Raising a lower bound a few operators at a time: 3 electrons in 5 orbitals of NO at 1.35 Å

NO, with its nuclei 1.35 Å apart along z. We keep 3 electrons in 5 localized ROHF/cc-pVDZ orbitals of the doublet, and freeze the other 12. Filled in the mean field: 1 = πy(N–O). Half filled: 2 = πx*(N–O). Empty: 3 = πy*(N–O), 4 = outer πy(N–O), 5 = outer πx(N–O). Outer orbitals lie beyond the valence shells.

Let a_p and b_p remove an up and a down electron from orbital p, and E_pq = a_p†a_q + b_p†b_q. Then H = Σ h_pq E_pq + ½ Σ (pq|rs) (E_pq E_rs − δ_qr E_ps) is defined by these rounded integrals, with h_pq = h_qp and (pq|rs) = (qp|rs) = (rs|pq). Any others are set to zero. That can drop small repulsion integrals, apart from their mean field, which we add to h. With that and the rounding, this H is only a model of the active space. Energies are in millihartree.
h11 = −1585, h22 = −1434, h33 = −1376, h44 = −306, h55 = −260, h13 = −12, h14 = 199, h25 = 31, h34 = 27
(11|11) = 570, (11|22) = 463, (11|33) = 535, (11|44) = 468, (11|55) = 427, (22|22) = 648, (22|33) = 555, (22|44) = 460, (22|55) = 518, (33|33) = 599, (33|44) = 493, (33|55) = 471, (44|44) = 443, (44|55) = 411, (55|55) = 459
(12|12) = 13, (13|13) = 182, (14|14) = 75, (15|15) = 8, (23|23) = 25, (24|24) = 9, (25|25) = 103, (34|34) = 88, (35|35) = 10, (45|45) = 14
(11|13) = −78, (11|14) = −108, (11|25) = −16, (11|34) = 10, (22|13) = 95, (22|14) = −95, (22|25) = −135, (22|34) = −85, (33|13) = 39, (33|14) = −118, (33|25) = −84, (33|34) = −59, (44|13) = 13, (44|14) = −79, (44|25) = −50, (44|34) = −31, (55|13) = 38, (55|14) = −72, (55|25) = −71, (55|34) = −43
(12|23) = 11, (12|24) = −6, (12|35) = −7, (12|45) = 6, (13|14) = 20, (13|25) = −84, (13|34) = −96, (14|25) = 21, (14|34) = 7, (15|23) = −4, (15|24) = 3, (15|35) = 3, (23|24) = −6, (23|35) = −6, (23|45) = 15, (24|35) = 9, (25|34) = 70, (35|45) = −2

E₀ is the lowest energy of this finite-basis H for 3 electrons with total spin 1/2. ⟨H⟩ is linear in the moments γ_pq = ⟨E_pq⟩ and Γ(pq|rs) = ⟨E_pq E_rs⟩ − δ_qr γ_ps, the spin-free one- and two-electron reduced density matrices (RDMs). As H is real, we can take the state to be real, with γ_pq = γ_qp and Γ(pq|rs) = Γ(rs|pq) = Γ(qp|sr). Minimizing ⟨H⟩ over all values of the moments that meet a chosen set of necessary conditions is a semidefinite program, and gives a lower bound (the variational 2-RDM method, or bootstrap).

Our operators are the excitations E_pq, the triplet excitations M_pq = √6 b_p†a_q, the singlet pairs S_pq = b_q a_p + b_p a_q, the triplet pairs T_pq = √6 a_q a_p, the hole pairs S† and T†, and c_p = √2 a_p and c†. The square roots only clear fractions. Averaging a state over all directions of its spin leaves γ and Γ unchanged, so we always do so, for trial states too. Then γ and Γ determine the averages of our operators' products. Normal ordering gives
⟨E_pq†E_rs⟩ = δ_pr γ_qs + Γ(qp|rs)
⟨M_pq†M_rs⟩ = 3δ_pr γ_qs − Γ(qp|rs) − 2Γ(qs|rp)
⟨S_pq†S_rs⟩ = Γ(pr|qs) + Γ(ps|qr)
For holes, add 2δ_pq w_rs + 2δ_rs w_pq − δ_ps w_rq − δ_rq w_ps to each Γ(pq|rs), where w = δ − γ.

The N-representability conditions that we impose are:
- Sum rules, two for the number of electrons and one for the total spin: Σ γ_pp = 3, Σ_r Γ(pq|rr) = 2γ_pq and Σ Γ(pq|qp) = 0.
- Box bounds: 0 ≤ γ_pp ≤ 2, 0 ≤ Γ(pp|qq) ≤ 4, and any other γ is within ±1 and Γ within ±2.
- ⟨A†A⟩ ≥ 0 for each single operator A above.
- The square O†O has ⟨O†O⟩ ≥ 0 for every real combination O of the operators in a chosen basis, so that their moment matrix ⟨A†B⟩ is positive semidefinite. It has a block for each type of operator, and the constant 1 counts as type E. Complete blocks give the P (S, T), Q (S†, T†) and G (E, M) conditions.

This H is small enough to diagonalize, so we do that first. To make a trial state, we take the main kets of the exact lowest state, and optimize and round their amplitudes. This trial state, which we don't normalize, gives an upper bound. In its kets, pq creates the singlet pair a_p†b_q† + a_q†b_p†, pp creates a_p†b_p†, and a lone p creates a_p†.
ψ = 200|11 2⟩ − 60|33 2⟩ + 22|13 2⟩ + 16|23 1⟩ + 9|13 5⟩ − 6|34 2⟩ + 4|11 5⟩ − 4|14 2⟩ − 4|33 5⟩ − 4|44 2⟩ − 2|14 5⟩ + |34 5⟩
Its energy is U ≈ −3186.845, and its correlation energy, counted from its first ket, is 66. The orbitals hold 1.81, 1.00, 0.18, 0.00 and 0.00 electrons, each rounded separately. By the gap we mean U minus the lower bound, and by a gain or loss a rise or fall of the lower bound. We also solve with complete blocks beforehand, and use that bound and E₀ to judge our progress and decide when to stop.

We start with these operators in the basis:
Complete blocks: S, T
The bound is then −3391.8.

At each step we look for single operators or small groups that would rule out the current minimizer, and shortlist them, mainly by cheap estimates that use ψ. We try each candidate by solving again, and keep the one that raises the bound most per operator. Those that we show or work through are picked afterwards: the winner, and a sample that favours large gains and violations. Choices are made before rounding, and ties or very near ties are broken arbitrarily. Gains, losses and computed bounds follow from the rounded gaps, so a very small gain or loss shows as zero. Moments, matrix entries, weights and other diagnostics are each rounded from unrounded values, so they can disagree in the last digits, or show as zero when small. Numbers are computed in floating point unless they are called proved. Proved bounds are rounded outwards, and the windows between them come from the printed numbers, as do percentages. By the minimizer we mean the optimal moments, taken near their analytic centre if they aren't unique.

The dual solution is a certificate: it writes ⟨H⟩ as the bound plus nonnegative terms, such as weighted squares. A term's slack is its value in ψ, so the slacks add up to the gap and show where the bound, or ψ, falls short. In a tight certificate, an operator's square can therefore have a large weight only if the operator nearly annihilates ψ. A certificate's split into squares isn't unique, so squares that we quote in different places can come from different splits.

Step 1. The gap is 205.0. We try 22 candidates, and show 11.
Slack in each block or other part of the certificate, leaving out any that rounds to zero: single operators 8, S 101, T 96.
(a) The minimizer has γ33 = 1.13 (0.18 in ψ), Γ(13|13) = −0.84 (−0.54 in ψ; coefficient 182 in ⟨H⟩, counting every term with this moment), γ11 = 1.75, Γ(11|11) = 1.56 and Γ(33|33) = 0.45. For O = S11† + 0.9 S33†,
⟨O†O⟩ = [4 − 4γ11 + 2Γ(11|11)] + 0.81[4 − 4γ33 + 2Γ(33|33)] + 3.6Γ(13|13) = 0.12 + 0.31 − 3.02 = −2.59, against 1.3 in ψ.
Adding S11† and S33† gains 43.1.
(b) The minimizer has Γ(11|13) = 0.83 (0.13 in ψ; coefficient −156 in ⟨H⟩), Γ(13|31) = −0.88 (0.00 in ψ; coefficient 182 in ⟨H⟩), γ13 = 0.15 and Γ(11|33) = 1.77. For O = S11† − S13†,
⟨O†O⟩ = [4 − 4γ11 + 2Γ(11|11)] + [2 − γ11 − γ33 + Γ(11|33) + Γ(13|31)] − 2[2Γ(11|13) − 2γ13] = 0.12 + 0.01 − 2.72 = −2.59, against 0.21 in ψ.
Adding S11† and S13† gains 143.8.
Gains from other candidates: E11 and E13 → 0.2; E11, E13 and E33 → 8.5; E13 and E31 → 24.2; M11 and M13 → 52.5; M11, M13 and M33 → 76.6; M11 and M31 → 12.8; M13 and M33 → 2.1; S13† and S33† → 18.6; S13† and S34† → 3.3.
We keep S11† and S13†.

Step 2. The gap is 61.2. We try 23 candidates, and show 8.
(a) The minimizer has Γ(33|33) = 0.458 (0.16 in ψ), γ33 = 0.458, γ44 = 0.013, Γ(11|44) = 0.01, Γ(13|34) = 0.062, Γ(14|33) = −0.02 and Γ(14|41) = 0.01. For O = M33 + 0.9 M14,
⟨O†O⟩ = [3γ33 − 3Γ(33|33)] + 0.81[3γ44 − 2Γ(11|44) − Γ(14|41)] − 1.8[2Γ(13|34) + Γ(14|33)] = 0.000 + 0.007 − 0.187 = −0.180, against 0.092 in ψ.
Adding M14 and M33 gains 3.6.
(b) The minimizer has Γ(11|11) = 1.51 (1.79 in ψ), Γ(13|13) = −0.83 (−0.54 in ψ; coefficient 182 in ⟨H⟩) and γ11 = 1.73. For O = S11† + 0.4 S33†,
⟨O†O⟩ = [4 − 4γ11 + 2Γ(11|11)] + 0.16[4 − 4γ33 + 2Γ(33|33)] + 1.6Γ(13|13) = 0.10 + 0.49 − 1.33 = −0.74, against 0.045 in ψ.
Adding S33† gains 23.1.
Gains from other candidates: E13, E25 and E31 → 21.8; E13 and E31 → 9.6; M13 and M31 → 13.4; M31 and M33 → 0.3; M31 and M34 → 1.2; M33 and M34 → 1.2.
We keep S33†, which puts a singlet pair into πy*(N–O). To see why S11† and S33† go together, note that S11†|33 2⟩ = S33†|11 2⟩. These kets have amplitudes −60 and 200 in ψ, so they cancel in S11† + 0.3 S33†. Its square averages to 0.0092 in ψ, against 0.33 for S11† alone. The new certificate has S33† in the square of S11† + 0.33 S33† − 0.19 S13†, with weight 71, and its cross terms with S33† supply 94 of the coefficient 182 of Γ(13|13) in ⟨H⟩.

In tables, O combines the new operators, and perhaps some already in the basis, so that its square has a negative average at the minimizer.

Step 3. The gap is 38.1. We try 22 candidates, and show 9.
Terms with most slack, taking at most one from each block: the square of T35 − 0.29 T45 + 0.19 T15 + 0.16 T23 + … with weight 253 has 10; the square of S35 − 0.63 S23 + 0.33 S15 − 0.3 S45 + … with weight 105 has 5; the square of S12† with weight 24 has 2.9.
The off-diagonal moments that lower the minimizer's energy most, relative to ψ, are Γ(13|25) = 0.27 (0.08 in ψ; coefficient −168 in ⟨H⟩), Γ(13|13) = −0.63 (−0.54 in ψ; coefficient 182 in ⟨H⟩) and γ14 = −0.08 (−0.04 in ψ; coefficient 398 in ⟨H⟩).
The minimizer has Γ(12|12) = −0.45 (0.00 in ψ; coefficient 13 in ⟨H⟩), γ11 = 1.78, γ22 = 0.97, Γ(12|21) = −0.96, Γ(12|23) = −0.30, Γ(12|32) = −0.06 and Γ(23|32) = −0.07. For O = E12 + 0.4 E21 + 0.3 E32,
⟨O†O⟩ = [γ22 + Γ(12|21)] + 0.16[γ11 + Γ(12|21)] + 0.09[γ22 + Γ(23|32)] + 0.8Γ(12|12) + 0.6Γ(12|23) + 0.24Γ(12|32) = 0.01 + 0.13 + 0.08 − 0.36 − 0.18 − 0.01 = −0.33, against 0.23 in ψ.
Adding E12, E21 and E32 gains 3.9.
Other candidates:
add | O | ⟨O†O⟩ | in ψ | gain
E12, E21 | E12 + 0.4 E21 | −0.23 | 0.26 | 2.2
E12, E32 | E12 + 0.3 E32 | −0.094 | 0.086 | 0.9
E13, E25, E31 | E13 − E25 + 0.5 E31 | −0.26 | 0.074 | 16.7
M11, M13 | M11 + 0.4 M13 | −0.10 | 0.055 | 1.7
M11, M13, M22 | M11 + 0.5 M13 − 0.2 M22 | −0.18 | 0.16 | 2.9
M11, M31 | M11 + 0.1 M31 | −0.081 | 0.043 | 1.5
M13, M22, M31 | M13 − 0.3 M31 − 0.1 M22 | −0.16 | 0.016 | 8.7
S22† | S11† + S22† | −1.0 | 0.35 | 2.8
We keep E13, E25 and E31. Note that E13|33 2⟩ = E31|11 2⟩. These kets have amplitudes −60 and 200 in ψ, so they cancel in E13 + 0.3 E31. Its square averages to 0.029 in ψ, against 0.19 for E13 alone. The new certificate has E31 in the square of E25 − 0.49 E13 − 0.24 E31, with weight 253, and its cross terms with E31 supply −119 of the coefficient −168 of Γ(13|25) in ⟨H⟩.

Step 4. The gap is 21.42. We try 24 candidates, and show 9.
Slack by part: single operators 4.5, E 2.7, S 8.7, S† 3.5, T 2.0.
Terms with most slack: the square of S44 + 0.8 S14 + 0.57 S33 + 0.5 S34 + … with weight 43 has 4.4; the square of S12† with weight 30 has 3.7.
The minimizer has Γ(12|12) = −0.36 (0.00 in ψ; coefficient 13 in ⟨H⟩), Γ(12|23) = −0.35 (−0.18 in ψ; coefficient 22 in ⟨H⟩), Γ(12|21) = −0.96 (−0.88 in ψ; coefficient 13 in ⟨H⟩), γ11 = 1.77, γ22 = 0.98, Γ(12|32) = −0.06 and Γ(23|32) = −0.13. For O = E12 + 0.4 E21 + 0.3 E32,
⟨O†O⟩ = [γ22 + Γ(12|21)] + 0.16[γ11 + Γ(12|21)] + 0.09[γ22 + Γ(23|32)] + 0.8Γ(12|12) + 0.6Γ(12|23) + 0.24Γ(12|32) = 0.02 + 0.13 + 0.08 − 0.29 − 0.21 − 0.01 = −0.28, against 0.23 in ψ.
Adding E12, E21 and E32 gains 4.21, though none of them helps alone.
Other candidates:
add | O | ⟨O†O⟩ | in ψ | gain
E11 | E13 + 0.4 E31 − 0.2 E11 | −0.042 | 0.086 | 6.78
E14 | E14 − 0.9 E25 + 0.7 E13 + 0.3 E31 | −0.025 | 0.010 | 1.27
E22 | E13 − 0.6 E25 + 0.4 E31 − 0.2 E22 | −0.024 | 0.035 | 2.12
M11, M13 | M11 + 0.5 M13 | −0.19 | 0.078 | 4.29
M11, M13, M22 | M11 + 0.6 M13 − 0.2 M22 | −0.30 | 0.18 | 6.56
M13, M31 | M13 − 0.4 M31 | −0.17 | 0.080 | 5.55
S14† | S11† + 0.35 S33† + 0.2 S14† | −0.0072 | 0.031 | 0.17
S22† | S22† + 0.8 S11† | −0.63 | 0.23 | 2.31
We keep E11, which counts the electrons in πy(N–O).

Step 5. The gap is 14.64. We try 23 candidates, and show 9.
Terms with most slack: the square of S23 + 0.71 S45 − 0.41 S15 + 0.35 S12 + … with weight 30 has 3.6; the square of E25 − 0.71 E13 − 0.29 E31 + 0.07 E11 with weight 210 has 2.6; the square of S12† with weight 14 has 1.6.
Off the diagonal, the energy is lowered most by Γ(11|13) = 0.21 (0.13 in ψ; coefficient −156 in ⟨H⟩), Γ(13|13) = −0.58 (−0.54 in ψ; coefficient 182 in ⟨H⟩) and γ14 = −0.058 (−0.039 in ψ; coefficient 398 in ⟨H⟩).
The minimizer has Γ(12|12) = −0.26 (0.00 in ψ; coefficient 13 in ⟨H⟩), γ11 = 1.79, γ22 = 0.98, Γ(11|11) = 1.79 and Γ(22|22) = 0.04. For O = S22† + 0.8 S11†,
⟨O†O⟩ = [4 − 4γ22 + 2Γ(22|22)] + 0.64[4 − 4γ11 + 2Γ(11|11)] + 3.2Γ(12|12) = 0.16 + 0.27 − 0.83 = −0.40, against 0.23 in ψ.
Adding S22† gains 1.20.
Other candidates:
add | O | ⟨O†O⟩ | in ψ | gain
1 | E25 − 0.9 E13 − 0.36 E31 + 0.3 E11 − 0.4 | −0.018 | 0.023 | 1.93
E12, E21, E32 | E12 + 0.3 E21 + 0.3 E32 | −0.21 | 0.17 | 2.26
E22 | E13 − 0.9 E25 + 0.4 E22 + 0.4 E31 − 0.3 E11 | −0.038 | 0.025 | 2.90
E33 | E25 − 0.8 E13 − 0.3 E31 − 0.13 E33 + 0.09 E11 | −0.0055 | 0.013 | 0.69
E52 | E13 − 0.9 E25 + 0.4 E31 − 0.1 E11 − 0.1 E52 | −0.0062 | 0.022 | 0.81
M11, M13 | M11 + 0.4 M13 | −0.11 | 0.055 | 1.75
M11, M13, M14 | M11 − 0.6 M14 + 0.4 M13 | −0.22 | 0.043 | 2.20
M11, M13, M22 | M11 + 0.5 M13 − 0.2 M22 | −0.20 | 0.16 | 3.19
We keep E22, which counts the electrons in πx*(N–O). The new certificate has E22 in the square of E13 − 0.99 E25 + 0.36 E31 + 0.27 E22 + …, with weight 165, and its cross terms with E22 supply 120 of the coefficient 190 of Γ(13|22) in ⟨H⟩.

Step 6. The gap is 11.74. We try 22 candidates, and show 8.
Slack by part: single operators 2.2, E 1.9, S 5.7, S† 0.6, T 1.3.
(a) The minimizer has Γ(12|51) = 0.044 (−0.02 in ψ; coefficient 0 in ⟨H⟩), Γ(12|21) = −0.99 (−0.88 in ψ; coefficient 13 in ⟨H⟩), γ22 = 0.99, γ25 = 0.023, γ55 = 0.01 and Γ(15|51) = 0.00. For O = E12 − 0.9 E15,
⟨O†O⟩ = [γ22 + Γ(12|21)] + 0.81[γ55 + Γ(15|51)] − 1.8[γ25 + Γ(12|51)] = 0.000 + 0.008 − 0.121 = −0.113, against 0.094 in ψ.
Adding E12 and E15 gains 1.66, though neither helps alone.
(b) The minimizer has Γ(12|12) = −0.19 (0.00 in ψ; coefficient 13 in ⟨H⟩), γ11 = 1.81, γ22 = 0.987, Γ(11|11) = 1.81 and Γ(22|22) = 0.02. For O = S22† + 0.7 S11†,
⟨O†O⟩ = [4 − 4γ22 + 2Γ(22|22)] + 0.49[4 − 4γ11 + 2Γ(11|11)] + 2.8Γ(12|12) = 0.09 + 0.19 − 0.53 = −0.25, against 0.18 in ψ.
Adding S22† gains 0.73.
Gains from other candidates: E12 and E32 → 1.45; M11 and M13 → 0.64; M11, M13 and M25 → 2.43; M11 and M25 → 1.34; M11, M25 and M31 → 2.19; S34† → 0.51.
We keep E12 and E15.

Step 7. The gap is 10.08. We try 30 candidates, and show 7.
Terms with most slack: the square of S15 + 0.6 S23 + 0.57 S45 − 0.2 S24 + … with weight 86 has 2.2; the square of E25 − 0.85 E13 − 0.31 E31 − 0.23 E22 + … with weight 219 has 1.7; the square of T13† with weight 42 has 1.1.
(a) The minimizer has Γ(12|23) = −0.35 (−0.18 in ψ; coefficient 22 in ⟨H⟩), Γ(12|21) = −0.94 (−0.88 in ψ; coefficient 13 in ⟨H⟩), γ22 = 0.99 and Γ(23|32) = −0.09. For O = E12 + 0.4 E32,
⟨O†O⟩ = [γ22 + Γ(12|21)] + 0.16[γ22 + Γ(23|32)] + 0.8Γ(12|23) = 0.050 + 0.144 − 0.280 = −0.086, against 0.11 in ψ.
Adding E32 gains 0.36.
(b) The minimizer has Γ(12|12) = −0.23 (0.00 in ψ; coefficient 13 in ⟨H⟩), γ11 = 1.81, Γ(11|11) = 1.81 and Γ(22|22) = 0.03. For O = S22† + 0.7 S11†,
⟨O†O⟩ = [4 − 4γ22 + 2Γ(22|22)] + 0.49[4 − 4γ11 + 2Γ(11|11)] + 2.8Γ(12|12) = 0.10 + 0.19 − 0.64 = −0.35, against 0.18 in ψ.
Adding S22† gains 0.87.
(c) The minimizer has Γ(11|13) = 0.163 (0.13 in ψ; coefficient −156 in ⟨H⟩), Γ(11|11) = 1.806 (1.790 in ψ), γ11 = 1.806, γ13 = 0.102, γ33 = 0.19, Γ(11|33) = 0.03 and Γ(13|31) = 0.03. For O = M11 + 0.3 M13,
⟨O†O⟩ = [3γ11 − 3Γ(11|11)] + 0.09[3γ33 − 2Γ(11|33) − Γ(13|31)] + 0.6[3γ13 − 3Γ(11|13)] = 0.000 + 0.043 − 0.110 = −0.067, against 0.043 in ψ.
Adding M11 and M13 gains 0.83.
Gains from other candidates: E21 and E32 → 0.66; M11, M13 and M14 → 1.35; M11 and M31 → 0.70; S34† → 0.57.
We keep S22†, which puts a singlet pair into πx*(N–O).

Step 8. The gap is 9.21. We try 27 candidates, and show 6.
Off the diagonal, the energy is lowered most by Γ(13|13) = −0.58 (−0.54 in ψ; coefficient 182 in ⟨H⟩), γ14 = −0.052 (−0.039 in ψ; coefficient 398 in ⟨H⟩), Γ(12|23) = −0.37 (−0.18 in ψ; coefficient 22 in ⟨H⟩) and Γ(14|14) = −0.08 (−0.04 in ψ; coefficient 75 in ⟨H⟩).
add | O | ⟨O†O⟩ | in ψ | gain
E14 | E14 − 0.3 E22 + 0.2 E11 − 0.2 E13 | −0.0073 | 0.011 | 0.11
E32 | E12 + 0.4 E32 | −0.084 | 0.11 | 0.26
E43 | E25 − 0.7 E13 − 0.27 E31 − 0.23 E22 + 0.16 E11 + 0.1 E43 | −0.0024 | 0.0059 | 0.44
E52 | E13 + 0.32 E31 + 0.22 E22 − 0.19 E11 − 0.06 E52 | −0.0017 | 0.0074 | 0.49
S34† | S11† − 0.7 S13† + 0.26 S33† + 0.1 S34† | −0.016 | 0.0072 | 0.54
T13†, T14†, T34† | T13† + 0.1 T14† + 0.03 T34† | −0.012 | 0.021 | 0.56
We keep S34†, which puts a singlet pair into πy*(N–O) and outer πy(N–O).

Step 9. The gap is 8.67. We try 24 candidates, and show 8.
add | O | ⟨O†O⟩ | in ψ | gain
E14 | E14 − 0.3 E22 + 0.2 E11 − 0.1 E13 | −0.0074 | 0.011 | 0.23
E32 | E12 + 0.4 E32 | −0.085 | 0.11 | 0.26
E34 | E34 − 0.9 E13 − 0.4 E22 + 0.3 E11 − 0.26 E31 | −0.014 | 0.013 | 0.44
E52 | E13 + 0.32 E31 + 0.2 E22 − 0.18 E11 − 0.06 E52 | −0.0016 | 0.0071 | 0.50
M11, M13, M14 | M11 − 0.8 M14 + 0.3 M13 | −0.16 | 0.035 | 0.99
S12†, S23† | S12† + 0.4 S23† | −0.080 | 0.12 | 0.20
S14† | S11† − 0.6 S13† + 0.27 S33† + 0.1 S14† + 0.08 S34† | −0.00088 | 0.010 | 0.01
S44† | S11† − 0.7 S13† + 0.26 S33† + 0.08 S34† + 0.04 S44† | −0.0043 | 0.0071 | 0.17
We keep E52, which moves an electron from πx*(N–O) to outer πx(N–O). The new certificate has E52 in the square of E25 − 0.93 E13 − 0.33 E31 + 0.05 E52 + …, with weight 185, and its cross terms with E52 supply 17 of the coefficient 103 of Γ(25|25) in ⟨H⟩.

Step 10. The gap is 8.17. We try 25 candidates, and show 7.
(a) The minimizer has Γ(22|34) = 0.022 (0.015 in ψ; coefficient −170 in ⟨H⟩) and Γ(13|43) = 0.022 (0.011 in ψ; coefficient −192 in ⟨H⟩). For A = E34, B = E22, C = E11 and D = E13,
⟨A†A⟩ = γ44 + Γ(34|43) = 0.0089
⟨A†B⟩ = Γ(22|34) = 0.0218, ⟨B†B⟩ = γ22 + Γ(22|22) = 0.990
⟨A†C⟩ = Γ(11|34) = −0.0066, ⟨B†C⟩ = Γ(11|22) = 1.780, ⟨C†C⟩ = γ11 + Γ(11|11) = 3.591
⟨A†D⟩ = Γ(13|43) = 0.0225, ⟨B†D⟩ = Γ(13|22) = 0.099, ⟨C†D⟩ = γ13 + Γ(11|13) = 0.258, ⟨D†D⟩ = γ33 + Γ(13|31) = 0.219
So O = A − 0.27B + 0.15C − 0.15D has ⟨O†O⟩ = −0.0015, against 0.0016 in ψ.
Adding E34 gains 0.55.
(b) The minimizer has Γ(15|24) = 0.05 (0.01 in ψ; coefficient 6 in ⟨H⟩) and Γ(12|21) = −0.92 (−0.88 in ψ; coefficient 13 in ⟨H⟩). For A = E15, B = E12 and C = E42,
⟨A†A⟩ = γ55 + Γ(15|51) = 0.0013
⟨A†B⟩ = γ25 + Γ(12|51) = 0.0095, ⟨B†B⟩ = γ22 + Γ(12|21) = 0.067
⟨A†C⟩ = Γ(15|24) = 0.049, ⟨B†C⟩ = Γ(12|24) = −0.03, ⟨C†C⟩ = γ22 + Γ(24|42) = 0.99
So O = A − 0.2B − 0.05C has ⟨O†O⟩ = −0.0028, against 0.0036 in ψ.
Adding E42 gains 0.37.
Gains from other candidates: E32 → 0.39; E43 → 0.44; M11, M13 and M14 → 0.96; M11 and M31 → 0.40; S12† and S23† → 0.33.
We keep E34, which moves an electron from outer πy(N–O) to πy*(N–O). Since E34 takes an electron from the nearly empty outer πy(N–O), it nearly annihilates ψ, and its square averages to only 0.0049 there. The new certificate has E34 in the square of E25 − 0.98 E13 − 0.34 E31 + 0.27 E34 + …, with weight 178, and its cross terms with E34 supply −95 of the coefficient −192 of Γ(13|43) in ⟨H⟩.

Step 11. The gap is 7.62. We try 23 candidates, and show 8.
(a) The minimizer has Γ(12|23) = −0.39 (−0.18 in ψ; coefficient 22 in ⟨H⟩). For A = S12† and B = S23†,
⟨A†A⟩ = 2 − γ11 − γ22 + Γ(11|22) + Γ(12|21) = 0.07
⟨A†B⟩ = −γ13 + Γ(12|23) + Γ(13|22) = −0.39, ⟨B†B⟩ = 2 − γ22 − γ33 + Γ(22|33) + Γ(23|32) = 0.92
So O = A + 0.4B has ⟨O†O⟩ = −0.095, against 0.12 in ψ.
Adding S12† and S23† gains 0.30, though neither helps alone.
(b) The minimizer has Γ(12|23) = −0.39 (−0.18 in ψ; coefficient 22 in ⟨H⟩), Γ(13|13) = −0.570 (−0.538 in ψ; coefficient 182 in ⟨H⟩), γ11 = 1.81, γ22 = 0.99, γ33 = 0.194, Γ(11|33) = 0.016, Γ(13|22) = 0.10, Γ(13|31) = 0.016 and Γ(22|22) = 0.00. For O = M13 − 0.3 M31 − 0.2 M22,
⟨O†O⟩ = [3γ33 − 2Γ(11|33) − Γ(13|31)] + 0.09[3γ11 − 2Γ(11|33) − Γ(13|31)] + 0.04[3γ22 − 3Γ(22|22)] + 1.8Γ(13|13) + 0.28[2Γ(12|23) + Γ(13|22)] = 0.534 + 0.484 + 0.119 − 1.026 − 0.190 = −0.079, against 0.066 in ψ.
Adding M13, M22 and M31 gains 2.28.
(c) The minimizer has Γ(12|21) = −0.92 and Γ(23|32) = −0.08. For O = E12 + 0.4 E32,
⟨O†O⟩ = [γ22 + Γ(12|21)] + 0.16[γ22 + Γ(23|32)] + 0.8Γ(12|23) = 0.070 + 0.146 − 0.312 = −0.096, against 0.11 in ψ.
Adding E32 gains 0.37.
Gains from other candidates: E14 and E41 → 1.11; E42 → 0.29; S14† → 0.11; S44† → 0.17; T13†, T14† and T34† → 0.45.
We keep M13, M22 and M31. Note that M13|33 2⟩ = −M31|11 2⟩. These kets have amplitudes −60 and 200 in ψ, so they cancel in M13 − 0.3 M31. Its square averages to 0.025 in ψ, against 0.51 for M13 alone. The new certificate has M31 in the square of M13 − 0.3 M31 − 0.09 M22, with weight 52, and its cross terms with M31 supply 94 of the coefficient 182 of Γ(13|13) in ⟨H⟩.

Step 12. The gap is 5.34. We try 34 candidates, and show 10.
Slack by part: E 0.6, M 0.7, S 2.0, S† 0.9, T 1.1.
Terms with most slack: the square of S13† − 0.38 S11† − 0.05 S22† − 0.05 S34† + … with weight 108 has 0.9; the square of S45 + 0.64 S15 + 0.59 S23 − 0.19 S24 + … with weight 57 has 0.9; the square of M13 − 0.3 M31 − 0.09 M22 with weight 52 has 0.7.
(a) The minimizer has Γ(13|14) = −0.076 (−0.054 in ψ; coefficient 40 in ⟨H⟩) and Γ(14|14) = −0.08 (−0.04 in ψ; coefficient 75 in ⟨H⟩). For A = E14, B = E13, C = E31 and D = E41,
⟨A†A⟩ = γ44 + Γ(14|41) = 0.0070
⟨A†B⟩ = γ34 + Γ(13|41) = 0.0139, ⟨B†B⟩ = γ33 + Γ(13|31) = 0.199
⟨A†C⟩ = Γ(13|14) = −0.076, ⟨B†C⟩ = Γ(13|13) = −0.551, ⟨C†C⟩ = γ11 + Γ(13|31) = 1.82
⟨A†D⟩ = Γ(14|14) = −0.083, ⟨B†D⟩ = Γ(13|14) = −0.076, ⟨C†D⟩ = Γ(13|41) = 0.00, ⟨D†D⟩ = γ11 + Γ(14|41) = 1.81
So O = A + 0.4B + 0.15C + 0.06D has ⟨O†O⟩ = −0.0051, against 0.0025 in ψ.
Adding E14 and E41 gains 0.96, and separately they gain 0.03 and 0.04.
(b) The minimizer has Γ(11|11) = 1.810 (1.790 in ψ), γ11 = 1.811, γ13 = 0.091, γ33 = 0.19, Γ(11|13) = 0.136, Γ(11|33) = 0.01 and Γ(13|31) = 0.01. For O = M11 + 0.2 M13,
⟨O†O⟩ = [3γ11 − 3Γ(11|11)] + 0.04[3γ33 − 2Γ(11|33) − Γ(13|31)] + 0.4[3γ13 − 3Γ(11|13)] = 0.003 + 0.022 − 0.054 = −0.029, against 0.040 in ψ.
Adding M11 gains 0.09.
Gains from other candidates: E41 → 0.04; E43 → 0.16; M25 → 0.26; M33 → 0.02; M41 → 0.41; M44 → 0.11; S14† → 0.19; T13†, T14† and T34† → 0.01.
We keep E14 and E41. The new certificate has E41 in the square of E14 + 0.22 E13 + 0.17 E25 + 0.04 E41 + …, with weight 348, and its cross terms with E41 supply 29 of the coefficient 75 of Γ(14|14) in ⟨H⟩.

Step 13. The gap is 4.38. We try 30 candidates, and show 8.
Off the diagonal, the energy is lowered most by Γ(13|13) = −0.558 (−0.538 in ψ; coefficient 182 in ⟨H⟩), γ14 = −0.043 (−0.039 in ψ; coefficient 398 in ⟨H⟩) and Γ(14|14) = −0.056 (−0.036 in ψ; coefficient 75 in ⟨H⟩).
add | O | ⟨O†O⟩ | in ψ | gain
E32, E35, E45 | E35 − 0.3 E12 − 0.2 E45 − 0.1 E32 | −0.0037 | 0.0026 | 0.19
E43 | E25 − 0.4 E34 + 0.1 E43 − 0.06 E31 − 0.02 E22 | −0.00069 | 0.00081 | 0.24
E55 | E14 − 0.4 E55 − 0.1 E13 + 0.05 E52 + 0.03 E11 + 0.03 E41 | −0.00070 | 0.00068 | 0.28
M25, M33, M43 | M33 − 0.5 M25 − 0.2 M13 + 0.1 M43 | −0.063 | 0.032 | 0.52
M33 | M33 − 0.1 M31 | −0.024 | 0.045 | 0.05
M34 | M13 + 0.8 M34 − 0.3 M31 − 0.1 M22 | −0.013 | 0.017 | 0.18
M41 | M13 − 0.3 M31 − 0.1 M22 − 0.04 M41 | −0.0068 | 0.012 | 0.30
S14† | S13† − 0.25 S11† + 0.1 S14† − 0.03 S34† | −0.0018 | 0.0067 | 0.17
We keep M41, which moves an electron from πy(N–O) to outer πy(N–O) and flips its spin.

Step 14. The gap is 4.08. We try 30 candidates, and show 6.
add | O | ⟨O†O⟩ | in ψ | gain
E55 | E14 − 0.4 E55 − 0.1 E13 + 0.05 E52 + 0.03 E11 + 0.03 E41 | −0.00079 | 0.00068 | 0.28
M33 | M33 − 0.1 M31 | −0.028 | 0.045 | 0.09
M55 | M13 − 0.3 M31 + 0.1 M55 − 0.091 M22 − 0.033 M41 | −0.00017 | 0.010 | 0.01
S14† | S13† − 0.25 S11† + 0.1 S14† − 0.03 S34† | −0.0016 | 0.0067 | 0.16
S44† | S13† − 0.5 S11† − 0.1 S22† − 0.08 S33† − 0.05 S34† − 0.01 S44† | −0.00038 | 0.0084 | 0.03
T13†, T14†, T34† | T13† + 0.1 T14† + 0.03 T34† | −0.0077 | 0.021 | 0.07
We keep E55, which counts the electrons in outer πx(N–O). The new certificate has E55 in the square of E14 + 0.76 E25 − 0.37 E55 − 0.23 E13 − 0.07 E31 + …, with weight 301, and its cross terms with E55 supply 66 of the coefficient 76 of Γ(13|55) in ⟨H⟩.

Step 15. The gap is 3.80. We try 32 candidates.
Terms with most slack: the square of S13† − 0.38 S11† − 0.06 S22† − 0.04 S34† + … with weight 96 has 0.8; the square of S15 + 0.72 S45 + 0.62 S23 − 0.23 S24 + … with weight 54 has 0.8.
As a check, we then solve for each operator not yet in block E, with these gains: the constant → 0.06; E21 → 0.01; E23 → 0.00; E24 → 0.00; E32 → 0.03; E33 → 0.05; E35 → 0.03; E42 → 0.08; E43 → 0.11; E44 → 0.08; E45 → 0.02; E51 → 0.02; E53 → 0.00; E54 → 0.01.
And for each not yet in block M: M11 → 0.00; M12 → 0.00; M14 → 0.14; M15 → 0.00; M21 → 0.00; M23 → 0.00; M24 → 0.00; M25 → 0.13; M32 → 0.00; M33 → 0.06; M34 → 0.19; M35 → 0.00; M42 → 0.00; M43 → 0.03; M44 → 0.00; M45 → 0.00; M51 → 0.00; M52 → 0.00; M53 → 0.00; M54 → 0.00; M55 → 0.01.
And for each not yet in block S†: S12† → 0.00; S14† → 0.17; S15† → 0.00; S23† → 0.00; S24† → 0.00; S25† → 0.00; S35† → 0.00; S44† → 0.03; S45† → 0.00; S55† → 0.00.
The best of these is also the best of our candidates. We keep M34, which moves an electron from outer πy(N–O) to πy*(N–O) and flips its spin. Since M34 takes an electron from the nearly empty outer πy(N–O), it nearly annihilates ψ, and its square averages to only 0.0048 there. The new certificate has M34 in the square of M13 − 0.29 M31 + 0.28 M34 − 0.09 M22 + …, with weight 50, and its cross terms with M34 supply −85 of the coefficient −192 of Γ(13|43) in ⟨H⟩.

Step 16. The gap is 3.61. We try 31 candidates, and show 8.
add | O | ⟨O†O⟩ | in ψ | gain
E32 | E15 + 0.05 E32 | −0.00051 | 0.00044 | 0.02
E42 | E15 − 0.1 E12 − 0.02 E42 | −0.00058 | 0.0010 | 0.06
S14† | S13† − 0.25 S11† + 0.1 S14† − 0.03 S34† | −0.0017 | 0.0067 | 0.19
E43 | E25 − 0.4 E34 − 0.1 E13 + 0.1 E43 − 0.09 E31 | −0.00031 | 0.0010 | 0.19
M25 | M13 + 0.8 M25 − 0.3 M31 − 0.1 M22 | −0.015 | 0.015 | 0.13
M33 | M33 + 0.7 M13 − 0.3 M31 − 0.1 M22 | −0.022 | 0.064 | 0.08
S44† | S13† − 0.4 S11† − 0.07 S22† − 0.05 S33† − 0.04 S34† − 0.01 S44† | −0.00022 | 0.0085 | 0.02
T13†, T14†, T34† | T13† + 0.1 T14† + 0.03 T34† | −0.0073 | 0.021 | 0.03
We keep S14†, which puts a singlet pair into πy(N–O) and outer πy(N–O). The new certificate has S14† in the square of S13† − 0.38 S11† + 0.1 S14† − 0.05 S22† + …, with weight 104, and its cross terms with S14† supply 20 of the coefficient 40 of Γ(13|41) in ⟨H⟩.

Steps 17 to 19, showing only what we keep:
step | gap | add | O | ⟨O†O⟩ | in ψ | gain
17 | 3.42 | E43 | E25 − 0.4 E34 − 0.1 E13 + 0.1 E43 − 0.09 E31 | −0.00039 | 0.0010 | 0.21
18 | 3.21 | M33 | M33 + 0.9 M13 − 0.34 M31 − 0.1 M22 | −0.027 | 0.062 | 0.12
19 | 3.09 | M11, M25 | M11 + 0.5 M25 + 0.3 M13 | −0.038 | 0.038 | 0.62

With 27 operators added, the bound is −3189.316 and the gap is 2.471. We stop here to keep the program small.

Gains from completing one block: E → 0.046; M → 0.488; S† → 0.042; T† → 0.000.
Completing every block, which gives all of P, Q and G, would leave a gap of 1.924. Adding the T1 and T2 conditions as well, ⟨O†O + OO†⟩ ≥ 0 for every cubic O, would leave 0.234.

A cheaper search takes the candidate with the highest score per operator at each step, without trying the others. Let −v be the lowest eigenvalue that the candidate's block would have at the minimizer, and s the average in ψ of that eigenvector's square. To offset the factors √6, we divide the violations in blocks M, T and T† by 3 before comparing them. From the same start, each score picks up to 13 operators, and stops sooner if it finds no candidate that fits. These are its picks, and the gap after each:
By the violation v: S11† and S33† → 161.9; S13† → 38.1; S22† → 35.3; S12† and S23† → 33.7; E13, E25 and E31 → 16.46; E11 → 11.73; E22 → 9.68; M11 and M25 → 9.24.
By the relative violation v/(v + s): S11† and S13† → 61.2; S33† → 38.1; S22† → 35.3; S34† → 34.1; M13 and M31 → 30.9; M22 → 27.34; M34 → 27.19; S44† → 27.00; S14† → 26.63; M44 → 26.48; M14 → 26.43.
By their product v²/(v + s): S11† and S13† → 61.2; S33† → 38.1; S22† → 35.3; S12† and S23† → 33.7; E13, E25 and E31 → 16.46; E11 → 11.73; M11, M13 and M14 → 10.28.
The search above left 8.17 after 13 operators.

The sum-of-squares certificate for the conditions that we chose, rounded to rational numbers and verified in exact arithmetic, proves E₀ ≥ −3189.317. These are some of its main squares:
weight | operator | slack
393 | E14 + 0.61 E25 − 0.19 E55 − 0.1 E34 + … | 0.14
213 | E25 − 0.8 E13 + 0.3 E34 − 0.28 E31 + … | 0.36
179 | T24 + 0.62 T15 − 0.17 T23 − 0.07 T35 + … | 0.06
167 | S44 + 0.12 S33 + 0.1 S14 + 0.07 S11 + … | 0.08
58 | S13† − 0.48 S11† + 0.11 S14† − 0.07 S33† + … | 0.36
45 | M13 + 0.31 M25 + 0.3 M34 − 0.27 M31 + … | 0.33

With the trial state, we have proved −3189.317 ≤ E₀ ≤ −3186.845, a window of 2.472, or 3.7% of ψ's correlation energy. Our earlier diagonalization gave E₀ ≈ −3186.999, so the lower bound is off by 2.318 and the upper by 0.154.